An atom without the Pauli principle: 30 bosons around a charge 30

In atomic units and in the continuum, 30 bosons of unit mass around a fixed charge 30 have H = Σ (pᵢ²/2 − 30/rᵢ) + Σ 1/rᵢⱼ, with 435 pairs. Bound the lowest energy E.

Final and intermediate bounds are rounded outwards (lower ones down, upper ones up), with their coefficients rounded in the safe direction. Gaps and percentages come from the printed numbers.

1. No repulsion. All 30 can be in 1s, so E ≥ −30·30²/2 = −13500.

2. Pair projections. Let Pᵢ project particle i on e^(−30r), outside which its energy is at least −225/2. Two particles in e^(−30r) have ⟨r₁₂⟩ = 7/96, so by Cauchy–Schwarz 1/rᵢⱼ ≥ (96/7)PᵢPⱼ. With n = Σ Pᵢ,
H ≥ −3375 − 675n/2 + (48/7)n(n − 1).
Raising n lowers this while n < 1575/64, so the worst n is 25: E ≥ −3375 − 16875/2 + 28800/7 = −107775/14 ≥ −7700.

3. Hulthén screening. With v = δ/(e^(δr) − 1), 30 bosons in the potential −30v have at least S = −15(30 − δ/2)² = −13500 + 450δ − 15δ²/4. A cloud with potential Q(1/r − v) turns p²/2 − 30/r into Q/30 of the screened operator plus 1 − Q/30 of the bare one, and each is filled separately. The kernel w = 1/r − v has a positive Fourier transform (Mathieu's inequality), and w(0) = δ/2. So the w-energy of 30 unit charges and a central −Q, self-energies included, isn't negative: Σ 1/rᵢⱼ ≥ QΣ w(rᵢ) − (30 + Q²)δ/4. The rows show the best Q from a scan of integers, and a few others.
Q = 15: E ≥ (1/2)S − (1/2)·13500 − (30/4 + 225/4)δ ≥ −13500 + 161.2δ − 1.875δ², at least −10040 for δ = 43.
Q = 20: E ≥ (2/3)S − (1/3)·13500 − (30/4 + 400/4)δ ≥ −13500 + 192.5δ − 2.5δ², at least −9800 for δ = 38.
Q = 30: E ≥ S − (30/4 + 900/4)δ ≥ −13500 + 217.5δ − 3.75δ², at least −10350 for δ = 29.

4. Onsager's inequality with a fitted potential. The kernel (1 − e^(−μr))/r < 1/r is positive definite, and completing its square about a potential u(r)/r with u(0) = 0 gives Σ 1/rᵢⱼ ≥ Σ u(rᵢ)/rᵢ − ½∫(u′² + u″²/μ²)dr − 15μ. Choose a positive orbital φ with the cusp 30, and read off the Φ = u/r that makes it the ground state of p²/2 − 30/r + Φ. The rows are at and near φ's optimized power.
For φ = y·e^(−16r) with y = 1/(1 + 14r), the level is −128 and Φ = 420y + 196y². Then u′ = 224y² + 392y³, u″ = −14(448y³ + 1176y⁴) and dr = −dy/(14y²), so
∫u′² = (224²/3 + 224·196 + 0.8·196²)/14 ≤ 6526, ∫u″² = 14·(0.8·224² + 4·224·196 + 36·196²/7) ≤ 5787000,
and μ = 70 gives E ≥ −30·128 − 6526/2 − 5787000/(2·70²) − 1050 ≥ −8750.
For φ = y²·e^(−12r) with y = 1/(1 + 9r), the level is −72 and Φ = 378y + 243y². Then u′ = 135y² + 486y³, u″ = −9(270y³ + 1458y⁴) and dr = −dy/(9y²), so
∫u′² = (135²/3 + 135·243 + 0.8·243²)/9 ≤ 9569, ∫u″² = 9·(0.8·135² + 4·135·243 + 36·243²/7) ≤ 4046000,
and μ = 60 gives E ≥ −30·72 − 9569/2 − 4046000/(2·60²) − 900 ≥ −8410.

5. A trial state. All 30 in e^(−ζr), where ⟨1/r₁₂⟩ = 5ζ/8, have ⟨H⟩ = 15ζ² − 900ζ + 2175ζ/8. At ζ = 335/16, E ≤ −30·(335/16)²/2 ≤ −6570.

Result: −7700 ≤ E ≤ −6570. Relative to the trial energy's rise above step 1, 6930, the gaps are 16.3% (pair projections), 46.6% (Onsager, Hulthén cloud) and 26.6% (Onsager, fitted orbital). The best product state has −6770 (uncertified), 930 above the lower bound and 200 below the upper. For the power 2, the terms in μ come to about 1460, or 79.3% of that bound's gap of 1840.

Second case. 30 bosons of unit mass around a fixed charge 38 have H = Σ (pᵢ²/2 − 38/rᵢ) + Σ 1/rᵢⱼ, with 435 pairs.

1. No repulsion. All 30 can be in 1s, so E ≥ −30·38²/2 = −21660.

2. Pair projections. Let Pᵢ project particle i on e^(−38r), outside which its energy is at least −361/2. Two particles in e^(−38r) have ⟨r₁₂⟩ = 35/608, so by Cauchy–Schwarz 1/rᵢⱼ ≥ (608/35)PᵢPⱼ. With n = Σ Pᵢ,
H ≥ −5415 − 1083n/2 + (304/35)n(n − 1).
Raising n lowers this while n < 1995/64, so the worst n is 30: E ≥ −5415 − 16245 + 52896/7 = −98724/7 ≥ −14110.

3. Onsager's inequality with a fitted potential. The kernel (1 − e^(−μr))/r < 1/r is positive definite, and completing its square about a potential u(r)/r with u(0) = 0 gives Σ 1/rᵢⱼ ≥ Σ u(rᵢ)/rᵢ − ½∫(u′² + u″²/μ²)dr − 15μ.
For φ = y^0.7·e^(−24r) with y = 1/(1 + 20r), the level is −288 and Φ = 616y + 238y². Then u′ = 378y² + 476y³, u″ = −20(756y³ + 1428y⁴) and dr = −dy/(20y²), so
∫u′² = (378²/3 + 378·238 + 0.8·238²)/20 ≤ 9146, ∫u″² = 20·(0.8·378² + 4·378·238 + 36·238²/7) ≤ 15310000,
and μ = 100 gives E ≥ −30·288 − 9146/2 − 15310000/(2·100²) − 1500 ≥ −15480.
For φ = y^1.3·e^(−19.8r) with y = 1/(1 + 14r), the level is −196.02 and Φ = 615.16y + 293.02y². Then u′ = 322.14y² + 586.04y³, u″ = −14(644.28y³ + 1758.12y⁴) and dr = −dy/(14y²), so
∫u′² = (322.14²/3 + 322.14·293.02 + 0.8·293.02²)/14 ≤ 14120, ∫u″² = 14·(0.8·322.14² + 4·322.14·293.02 + 36·293.02²/7) ≤ 12640000,
and μ = 90 gives E ≥ −30·196.02 − 14120/2 − 12640000/(2·90²) − 1350 ≥ −15080.
For φ = y³·e^(−11r) with y = 1/(1 + 9r), the level is −60.5 and Φ = 540y + 486y². Then u′ = 54y² + 972y³, u″ = −9(108y³ + 2916y⁴) and dr = −dy/(9y²), so
∫u′² = (54²/3 + 54·486 + 0.8·486²)/9 ≤ 24020, ∫u″² = 9·(0.8·54² + 4·54·486 + 36·486²/7) ≤ 11900000,
and μ = 90 gives E ≥ −30·60.5 − 24020/2 − 11900000/(2·90²) − 1350 ≥ −15910.

4. A trial state. All 30 in e^(−ζr), where ⟨1/r₁₂⟩ = 5ζ/8, have ⟨H⟩ = 15ζ² − 1140ζ + 2175ζ/8. At ζ = 463/16, E ≤ −30·(463/16)²/2 ≤ −12560.

Result: −14110 ≤ E ≤ −12560. Relative to the trial energy's rise above step 1, 9100, the gaps are 17.0% (pair projections) and 27.7% (Onsager, fitted orbital). The best product state has −12740 (uncertified). For the power 1.3, the terms in μ come to about 2130, or 84.5% of that bound's gap of 2520.